Size consistency of a 2-RDM bound: one C–H σ bond and one C–N π bond of formaldoxime with its C–H5 bond stretched to 1.50 Å, far from 4 electrons in 4 orbitals of diaminocarbene with its N1–C and C–N3 bonds stretched to 1.80 Å

A. Formaldoxime (CH₃NO, SMILES C=NO), with its C–H5 bond stretched from 1.08 to 1.50 Å. Bond lengths in Å: C–N 1.26. We keep 4 electrons in 4 localized RHF/cc-pVDZ orbitals, and freeze the other 20. Filled in the mean field: 1 = π(C–N), 2 = σ(C–H5). Empty: 3 = σ*(C–H5), 4 = π*(C–N).

B. Diaminocarbene (CH₄N₂, SMILES N[C]N, with its heavy atoms numbered from the left), with its N1–C and C–N3 bonds stretched from 1.33 to 1.80 Å. Bond lengths in Å: N3–H7 1.00. We keep 4 electrons in 4 atom-centred combinations of RHF/cc-pVDZ orbitals, and freeze the other 20. They are 5 = sp(N3→H7), 6 = s(H7), 7 = p(N3), 8 = p(C).

H = Σ h_pq E_pq + ½ Σ (pq|rs)(E_pq E_rs − δ_qr E_ps), where E_pq = a_p†a_q + b_p†b_q, and a and b annihilate up and down electrons. Our bounds are for this finite model, defined by these rounded integrals, with h_pq = h_qp, (pq|rs) = (qp|rs) = (rs|pq) and all others zero. All energies are in millihartree.
h11 = −1657, h22 = −1802, h33 = −1340, h44 = −1342, h55 = −2501, h66 = −1682, h77 = −2069, h88 = −910, h14 = −97, h23 = −178, h56 = −464, h78 = −53
(11|11) = 514, (11|22) = 343, (11|33) = 351, (11|44) = 508, (22|22) = 573, (22|33) = 553, (22|44) = 367, (33|33) = 576, (33|44) = 377, (44|44) = 532, (55|55) = 954, (55|66) = 536, (55|77) = 674, (55|88) = 255, (66|66) = 775, (66|77) = 402, (66|88) = 199, (77|77) = 649, (77|88) = 264, (88|88) = 575
(12|12) = 13, (13|13) = 10, (14|14) = 153, (23|23) = 159, (24|24) = 20, (34|34) = 17, (56|56) = 18, (57|57) = 74, (58|58) = 1, (67|67) = 8, (78|78) = 3
(11|14) = −44, (11|23) = 88, (22|14) = 78, (22|23) = 11, (33|14) = 80, (33|23) = 1, (44|14) = −27, (44|23) = 102, (55|56) = 6, (55|78) = −10, (66|56) = 31, (77|56) = −7, (77|78) = −5, (88|56) = −1, (88|78) = −11
(12|13) = 10, (12|24) = 15, (12|34) = 13, (13|24) = 12, (13|34) = 12, (14|23) = 36, (24|34) = 17, (56|78) = 1, (57|58) = −4, (57|67) = 8, (57|68) = 1

A and B are so far apart that they don't interact, but we treat them as one system, so N = 8. Does the error of a lower bound add over the two, and how cheaply can we bound the energy E of the lowest singlet to within 0.2, using no density matrix that covers a whole molecule? The variational 2-RDM (two-electron reduced density matrix) lower bound, or bootstrap, is a semidefinite program. Its unknowns are the one- and two-body moments (expectation values), and it minimizes ⟨H⟩ under conditions that the true state meets. The moments that it finds, the minimizer, need not be those of any state. They can be taken real, and averaged over spin rotations, the changes of orbitals' signs that leave H unchanged and a common phase of A's orbitals. We start with the sum rules ⟨N⟩ = 8, ⟨E_pq N⟩ = 8⟨E_pq⟩ and ⟨S²⟩ = 0, and with ⟨O†O⟩ ≥ 0 for every O that removes two electrons (the P condition), adds two (Q) or moves one (G). At each step we try further conditions, going on to larger ones, up to a limit, if none gains much. We shortlist them by their results, and from that list keep the cheapest that meets the target, or else the cheapest that gains at least half as much as the best.

For orbital 1, say, α1 = a1†a1, β1 = b1†b1, α1′ = 1 − α1, n1 = E11, m1 = 2 − n1, q1 = n1 − 1, S1 is its spin, and z1, s1 and d1 project on zero, single and double occupation. A configuration lists the number of electrons in each orbital. The upper bound comes from a trial state, here the lowest singlet eigenvector, at −10452.329. Its main configurations, with their weights rounded down, are 22001120 42.0%, 22002020 25.2%, 22001111 8.8%, 22000220 8.6%, 22002011 7.2%, 02021120 1.6%. Numbers are computed in floating point unless they are called proved. Proved bounds are rounded outwards. Unproved energies and gains can be off by 1 in their last digit, as we round them so that they add up. Working uses the printed numbers, an expectation value given without working uses the unrounded moments, and a 0 may be a small number rounded.

The best way to share the electrons is A with 4 electrons and spin 0, at −4544.2099, and B with 4 electrons and spin 0, at −5908.1195. On each alone, P, Q and G leave gaps of 2.304 and 0.488, which add up to 2.792. H has no terms that link A and B, so equally good minimizers can differ in the moments that do, and a difference or violation there may cost no energy.

Step 1. P, Q and G give −10455.419, which leaves a gap of 3.090. We show a few of the moments, rounded, in units of 10⁻⁴. We mostly pick ones that differ a lot from the trial state's, or that a test below depends on.
moment | meaning | trial state | minimizer
s6 | s(H7) of B singly occupied | 5447 | 5460
m1m2 | holes in π(C–N) of A times holes in σ(C–H5) of A | 76 | 286
m2n4 | holes in σ(C–H5) of A times electrons in π*(C–N) of A | 81 | 276
n3n4 | electrons in σ*(C–H5) of A times electrons in π*(C–N) of A | 76 | 242
q5m7 | excess electrons in sp(N3→H7) of B times holes in p(N3) of B | 650 | 669
E32² | a pair from σ(C–H5) of A to σ*(C–H5) of A | −3099 | −3217
E21E43 | electrons from π(C–N) of A to σ(C–H5) of A and from σ*(C–H5) of A to π*(C–N) of A | −395 | −539
Against the trial state, the minimizer changes the terms of H that move no electrons by +2.60. Among the others, it saves most on moving a pair from σ(C–H5) of A to σ*(C–H5) of A (−1.88), then a pair from π(C–N) of A to π*(C–N) of A (−1.55), then two electrons from π(C–N) of A and σ(C–H5) of A to σ*(C–H5) of A and π*(C–N) of A (−1.25).

From the trial state to the minimizer, A's mean number of electrons goes 4.0000 → 4.0001, its variance 0.0000 → 0.0004 and its squared spin 0.0000 → 0.0003. A's energy changes by −2.237, and B's by −0.853.

At each step we separately build a bound on each molecule's own energy, and may reserve a numbered test for one of them, even if other kinds of test promise more. To find the other numbered tests, we scan thousands of simple inequalities at the minimizer, and pick a few that it breaks, favouring short ones with a large estimated gain.

Erdahl's T1 condition is ⟨O†O + OO†⟩ ≥ 0 for any sum O of products of three annihilators. The three-body terms cancel.
(1) This tests the amplitude for moving two electrons from π(C–N) of A and σ*(C–H5) of A to σ(C–H5) of A and π*(C–N) of A with the T1 operators u = a2a3b4, v = a2b3a4 and w = a1a3b3, writing (u,v) for ⟨u†v + vu†⟩.
(u,u) = ⟨α2α3β4 + α2′α3′β4′⟩ = ⟨α2′ − α2′α3 − α2′β4 + α3β4⟩ = 280 − 280 − 69 + 61 = −8, which is already impossible
(v,v) = ⟨α2β3α4 + α2′β3′α4′⟩ = ⟨α2′ − α2′β3 − α2′α4 + β3α4⟩ = 280 − 279 − 69 + 61 = −7, which is already impossible
(w,w) = ⟨α1α3β3 + α1′α3′β3′⟩ = ⟨α1′ − α1′α3 − α1′β3 + α3β3⟩ = 416 − 62 − 63 + 279 = 570
(u,v) = ⟨−a3†b4†b3a4⟩ = 0
(u,w) = ⟨a2†b4†b3a1⟩ = −135
(v,w) = ⟨−a2†a4†a3a1⟩ = 135
For O = 2u − 2v + w, (O,O) = 4(−8) + 4(−7) + 570 − 8(0) + 4(−135) − 4(135) = −570, which is impossible. The trial state gives 80.

(2) X = α5 + β5 + α6 + β6 − β7′ − 1 takes integer values, so X(X − 1) ≥ 0.
⟨½X(X − 1)⟩ = ⟨1 − α5 − β5 − α6 − β6 + 2 β7′ + α5β5 + α5α6 + β5α6 + α5β6 + β5β6 − α5β7′ − β5β7′ + α6β6 − α6β7′ − β6β7′⟩ = 10000 − 6212 − 6212 − 3789 − 3789 + 2(975) + 3483 + 2 + 2730 + 2730 + 2 − 674 − 635 + 1059 − 308 − 346 = −9, which is impossible. The trial state gives 1.8. Mixing in 9/10.8 ≈ 83% of the trial state would repair it, so alone it can close at most that much of the gap.

(3) Let F be the part of H on molecule A.
Diagonalizing it for each number of electrons and spin that can occur there, and rounding down to eighths, shows that F is at least: (0, 0) 0, (1, ½) −1862.625, (2, 0) −3121.25, (2, 1) −3151.75, (3, ½) −4066.625, (3, 3/2) −3769.5, (4, 0) −4544.25, (4, 1) −4318.625, (4, 2) −4014, (5, ½) −4301, (5, 3/2) −3981.25, (6, 0) −3585.625, (6, 1) −3616.625, (7, ½) −2508.625, (8, 0) −835.
With X = n1 + n2 + n3 + n4 − 4 and T = S1 + S2 + S3 + S4, it follows that F ≥ L = −4544.625 − 116 X + 246 X² + 88 T². This is a subsystem constraint.
As plain numbers, the minimizer has ⟨F⟩ = −4546.45, ⟨X⟩ = 0.0001, ⟨X²⟩ = 0.0004 and ⟨T²⟩ = 0.0003, so ⟨F − L⟩ = −4546.45 + 4544.625 + 116(0.0001) − 246(0.0004) − 88(0.0003) ≈ −1.94, which is impossible. The trial state gives 0.42. So alone it can close at most 1.94/2.36 ≈ 82% of the gap.

T2 is like T1, but for products of a creator followed by two annihilators. T2′ extends T2 by letting each of its two squares add its own single annihilators, on any of the same orbitals, to O. Braces limit O to some orbitals. Three sets in braces give the orbitals for each of O's three factors. We can ask that a few orbitals have a positive reduced density matrix, with only the electron numbers and spins that the other orbitals can complete. Its higher moments are new unknowns, shared with any other condition on those orbitals. The Brillouin conditions are ⟨[H, E_pq]⟩ = 0, which holds in any eigenstate.
A condition's cost is its number of Lagrange multipliers: one for an equation or inequality, and r(r + 1)/2 for each spin block with r rows, which makes 6304 for P, Q and G. Its least eigenvalue is that of its matrix at the current minimizer, in the moments' units, with a row for each distinct product of operators. Its gain is the rise in the bound when we add it and solve again. A density matrix has a row for each allowed state. Higher moments are chosen to make the least eigenvalue as large as possible, even where kept conditions share them.
We usually include T1 or T2 on one whole molecule, drawn at random. To search for good orbitals for another condition, we estimate the gains of many choices, solve with up to three of the most promising, and list the best. Other candidates may just take the orbitals of a numbered test. In all we solve with 14 conditions, and list 10.
condition | cost | least eigenvalue | gain
(2) alone | 1 | – | 0.304
(3) alone | 1 | – | 1.927
T1 on {3}{1,2}{3,4} | 24 | −65 | 1.107
Brillouin conditions | 28 | – | 0.000
T2′ on {5,6} | 81 | −0.98 | 0.018
density matrix of {2,3,4} | 105 | −2.4 | 0.874
T1 on {5,6,7,8} | 220 | −12 | 0.741
density matrices of {1,2,4}, {2,3,4} and {5,6,8} | 315 | −3.4 | 1.897
T2 on {5,6,8} | 423 | −6.5 | 0.318
T2 on {2,3}†{1,2,4}{1,3,4} | 484 | −87 | 1.938
Nothing comes from the Brillouin conditions, since P, Q and G are the same in any orbitals, so that no rotation of the minimizer can lower its energy. We keep (3) alone, and the gap falls to 1.163.

Step 2. The unit is now 10⁻⁵.
moment | meaning | trial state | minimizer
m1m2 | holes in π(C–N) of A times holes in σ(C–H5) of A | 758 | 3202
q5m7 | excess electrons in sp(N3→H7) of B times holes in p(N3) of B | 6502 | 6674
q5n8 | excess electrons in sp(N3→H7) of B times electrons in p(C) of B | 6467 | 6645
E87 | an electron from p(N3) of B to p(C) of B | 57034 | 57531
E32² | a pair from σ(C–H5) of A to σ*(C–H5) of A | −30991 | −33998

A's mean number of electrons goes 4.0000 → 4.0000, its variance 0.0000 → 0.0004 and its squared spin 0.0000 → 0.0001. A's energy changes by −0.317, and B's by −0.846.

(4) This tests a diagonal element of T1 on sp(N3→H7) of B, s(H7) of B and p(N3) of B, with u = a5a6a7.
(u,u) = ⟨α5α6α7 + α5′α6′α7′⟩ = ⟨α7′ + α5α6 − α5α7′ − α6α7′⟩ = 9747 + 15 − 6352 − 3459 = −49, which is impossible. The trial state gives 0.

(5) X = α5 + β5 + α6 + β6 − α8 − 1 takes integer values, so X(X − 1) ≥ 0.
⟨½X(X − 1)⟩ = ⟨1 − α5 − β5 − α6 − β6 + 2 α8 + α5β5 + α5α6 + β5α6 + α5β6 + β5β6 − α5α8 − β5α8 + α6β6 − α6α8 − β6α8⟩ = 100000 − 62120 − 62120 − 37890 − 37890 + 2(9738) + 34827 + 15 + 27305 + 27305 + 15 − 6340 − 6721 + 10586 − 3449 − 3090 = −91, which is impossible. The trial state gives 53.

(6) Let F be the part of H on molecule B.
Diagonalizing it for each number of electrons and spin that can occur there shows that F is at least: (0, 0) 0, (1, ½) −2710.375, (2, 0) −4588.875, (2, 1) −4236, (3, ½) −5537.5, (3, 3/2) −4745.625, (4, 0) −5908.125, (4, 1) −5707.375, (4, 2) −4936, (5, ½) −5798.5, (5, 3/2) −5324.25, (6, 0) −5136.625, (6, 1) −4928.5, (7, ½) −4026.25, (8, 0) −2259.
With X = n5 + n6 + n7 + n8 − 4 and T = S5 + S6 + S7 + S8, it follows that F ≥ L = −5908.25 − 130 X + 254 X² − 19 T².
As plain numbers, the minimizer has ⟨F⟩ = −5908.966, ⟨X⟩ = 0.00002, ⟨X²⟩ = 0.00036 and ⟨T²⟩ = 0.00009, so ⟨F − L⟩ = −5908.966 + 5908.25 + 130(0.00002) − 254(0.00036) + 19(0.00009) ≈ −0.803, which is impossible. The trial state gives 0.13.

We solve with 13 conditions, and list 9.
condition | cost | least eigenvalue | gain
(6) alone | 1 | – | 0.597
T1 on {5}{6}{7} | 4 | −55 | 0.276
T2 on {5,6} | 39 | −7.5 | 0.013
T2′ on {5,6} | 81 | −7.5 | 0.013
T2 on {5,7,8}†{6}{5,7} | 99 | −70 | 0.289
density matrix of {5,6,7} | 105 | −5.6 | 0.692
(5) for every choice of orbitals | 168 | – | 0.133
T1 on {5,6,7,8} | 220 | −111 | 0.707
T2 on {2,3}†{1,2,4}{1,3,4} | 484 | −634 | 0.012
The last addition has cut the gain of T2 on {2,3}†{1,2,4}{1,3,4} from 1.938 to 0.012. We keep (6) alone, and the gap falls to 0.566.

Step 3. The unit is now 10⁻⁴.
moment | meaning | trial state | minimizer
m1n3 | holes in π(C–N) of A times electrons in σ*(C–H5) of A | 77 | 302
m2n4 | holes in σ(C–H5) of A times electrons in π*(C–N) of A | 81 | 312
m7n8 | holes in p(N3) of B times electrons in p(C) of B | 1919 | 1966
S7·S8 | spin correlation of p(N3) of B and p(C) of B | −1387 | −1429
E32² | a pair from σ(C–H5) of A to σ*(C–H5) of A | −3099 | −3398

A's mean number of electrons goes 4.0000 → 3.9983, its variance 0.0000 → 0.0000 and its squared spin 0.0000 → 0.0000. A's energy changes by −0.220, and B's by −0.346.

(7) X = q5 + q6 + n8 − m7, the electrons in molecule B less 4, takes integer values, so X² ≥ X.
⟨X⟩ = ⟨q5 + q6 + n8 − m7⟩ = 2424 + (−2416) + 1945 − 1936 = 17
⟨X²⟩ = ⟨2 + m7 + n8 − s5 − s6 + 2 z7 + 2 d8 + 2 q5q6 − 2 q5m7 + 2 q5n8 − 2 q6m7 + 2 q6n8 − 2 m7n8⟩ = 20000 + 1936 + 1945 − 5459 − 5461 + 2(17) + 2(13) + 2(−4536) − 2(658) + 2(656) − 2(−649) + 2(−656) − 2(1966) = −1
⟨½X(X − 1)⟩ = ½(−1) − ½(17) = −9, which is impossible. The trial state gives 0.

(8) The spin of p(C) of B can couple to p(N3) of B only while that holds one electron, and S7·S8 is −¾ in a singlet and ¼ in a triplet. So S7·S8 ≥ −¾ s7.
⟨¾ s7 + S7·S8⟩ = ¾(1902) + (−1429) = −2.5, which is impossible. The trial state gives 2.8.

We solve with 14 conditions, and list 10.
condition | cost | least eigenvalue | gain
(7) alone | 1 | – | 0.020
density matrix of {7,8} | 15 | −0.46 | 0.004
Brillouin conditions | 28 | – | 0.000
(8) for every choice of orbitals | 56 | – | 0.000
T2′ on {7,8} | 81 | −1.9 | 0.000
density matrix of {5,6,8} | 105 | −0.27 | 0.083
T2 on {2,3,4}†{1}{1,3,4} | 141 | −45 | 0.007
T1 on {5,6,7,8} | 220 | −10 | 0.110
density matrices of {5,6,8}, {5,7,8} and {6,7,8} | 315 | −0.71 | 0.133
T2 on {5,6,7} | 423 | −6.0 | 0.012
We keep the density matrix of {5,6,8}, and the gap falls to 0.483.

Step 4.
moment | meaning | trial state | minimizer
m1m2 | holes in π(C–N) of A times holes in σ(C–H5) of A | 76 | 305
m1n4 | holes in π(C–N) of A times electrons in π*(C–N) of A | 1566 | 1843
m2n4 | holes in σ(C–H5) of A times electrons in π*(C–N) of A | 81 | 313
E32² | a pair from σ(C–H5) of A to σ*(C–H5) of A | −3099 | −3395
E41² | a pair from π(C–N) of A to π*(C–N) of A | −3830 | −4103
Against the trial state, the minimizer changes the terms of H that move no electrons by +11.13. Among the others, it saves most on moving a pair from σ(C–H5) of A to σ*(C–H5) of A (−4.71), then a pair from π(C–N) of A to π*(C–N) of A (−4.17), then two electrons from π(C–N) of A and σ(C–H5) of A to σ*(C–H5) of A and π*(C–N) of A (−2.10).

A's mean number of electrons goes 4.0000 → 3.9997, its variance 0.0000 → 0.0000 and its squared spin 0.0000 → 0.0001. A's energy changes by −0.3697, and B's by −0.1136.

(9) This tests the amplitude for moving two electrons from π(C–N) of A and σ*(C–H5) of A to σ(C–H5) of A and π*(C–N) of A with the T1 operators u = a1b2a4, v = b1a2a4, w = a1b1a3 and x = a2b2a3.
(u,u) = ⟨α1β2α4 + α1′β2′α4′⟩ = ⟨α4 + α1′β2′ − α1′α4 − β2′α4⟩ = 470 + 82 − 463 − 79 = 10
(v,v) = ⟨β1α2α4 + β1′α2′α4′⟩ = ⟨α4 + β1′α2′ − β1′α4 − α2′α4⟩ = 470 + 82 − 459 − 77 = 16
(w,w) = ⟨α1β1α3 + α1′β1′α3′⟩ = ⟨α3 + α1′β1′ − α1′α3 − β1′α3⟩ = 324 + 453 − 76 − 75 = 626
(x,x) = ⟨α2β2α3 + α2′β2′α3′⟩ = ⟨α3 + α2′β2′ − α2′α3 − β2′α3⟩ = 324 + 312 − 318 − 314 = 4
(u,v) = ⟨−a1†b2†b1a2⟩ = −11
(u,w) = ⟨a4†b2†b1a3⟩ = −137
(u,x) = ⟨a1†a4†a3a2⟩ = −1
(v,w) = ⟨−a2†a4†a3a1⟩ = 152
(v,x) = ⟨−a4†b1†b2a3⟩ = 4
(w,x) = ⟨a2†b2†b1a1⟩ = 42
For O = 2u − 2v + w − x, (O,O) = 4(10) + 4(16) + 626 + 4 − 8(−11) + 4(−137) − 4(−1) − 4(152) + 4(4) − 2(42) = −398, which is impossible. The trial state gives 60.

We solve with 19 conditions, and list 11.
condition | cost | least eigenvalue | gain
(9) with any coefficients | 10 | −41 | 0.000
T2′ on {1,2} | 81 | 1.9 | 0.000
density matrix of {5,6,7} | 105 | −0.17 | 0.034
T1 on {5,6,7,8} | 220 | −3.7 | 0.063
density matrices of {5,6,8}, {5,7,8} and {6,7,8} | 315 | −0.23 | 0.050
T2 on {5,7,8} | 423 | −1.5 | 0.008
T2 on {1,2,3,4}†{4}{1,2,3,4} | 484 | −67 | 0.007
T2′ on {5,7,8} | 606 | −1.8 | 0.011
T1 on {1,2,3,4,7} | 875 | −48 | 0.289
T2′ on {1,2,3}†{3,4}{1,2,3,4} | 1110 | −81 | 0.253
T2 on {1,2,3,4}†{3,4}{1,2,4} | 1200 | −74 | 0.259
We keep T1 on {1,2,3,4,7}, and the gap falls to 0.194.

In place of our additions, the density matrices of {1,2,3,4} and {5,6,7,8} would treat each molecule exactly, cost 1890 and leave 0.000. Since H conserves A's number of electrons, we could also fix it with further sum rules, and take the least of the bounds for all possible numbers. For those nearest the trial state's, P, Q and G alone then give −9866.691 for 3, −10455.138 for 4 and −9841.862 for 5.

Our four additions cost 982, and meet the target. Leaving out each addition in turn would lose 0.000, 0.000, 0.055 and 0.289. So (3), the costliest that the target can spare, could now be dropped, which would save 1 and leave a gap of 0.194. For comparison, P, Q and G would leave 0.160 with all of T1 at a cost of 15792, or 0.025 with all of T2′ at a cost of 164856.

For the conditions that we kept, the Lagrange multipliers write H as a constant plus terms with nonnegative expectation values (a sum-of-squares certificate, too long to print). Rounding them and the trial state, checking in exact arithmetic and rounding the result outwards proves −10452.524 ≤ E ≤ −10452.329.
Evaluating the certificate in the trial state shows where the remaining gap is, rounded so as to add up: 0.083 in P, 0.016 in Q, 0.087 in G, 0.002 in the density matrix of {5,6,8} and 0.006 in T1 on {1,2,3,4,7}. The other conditions have under 0.001 each.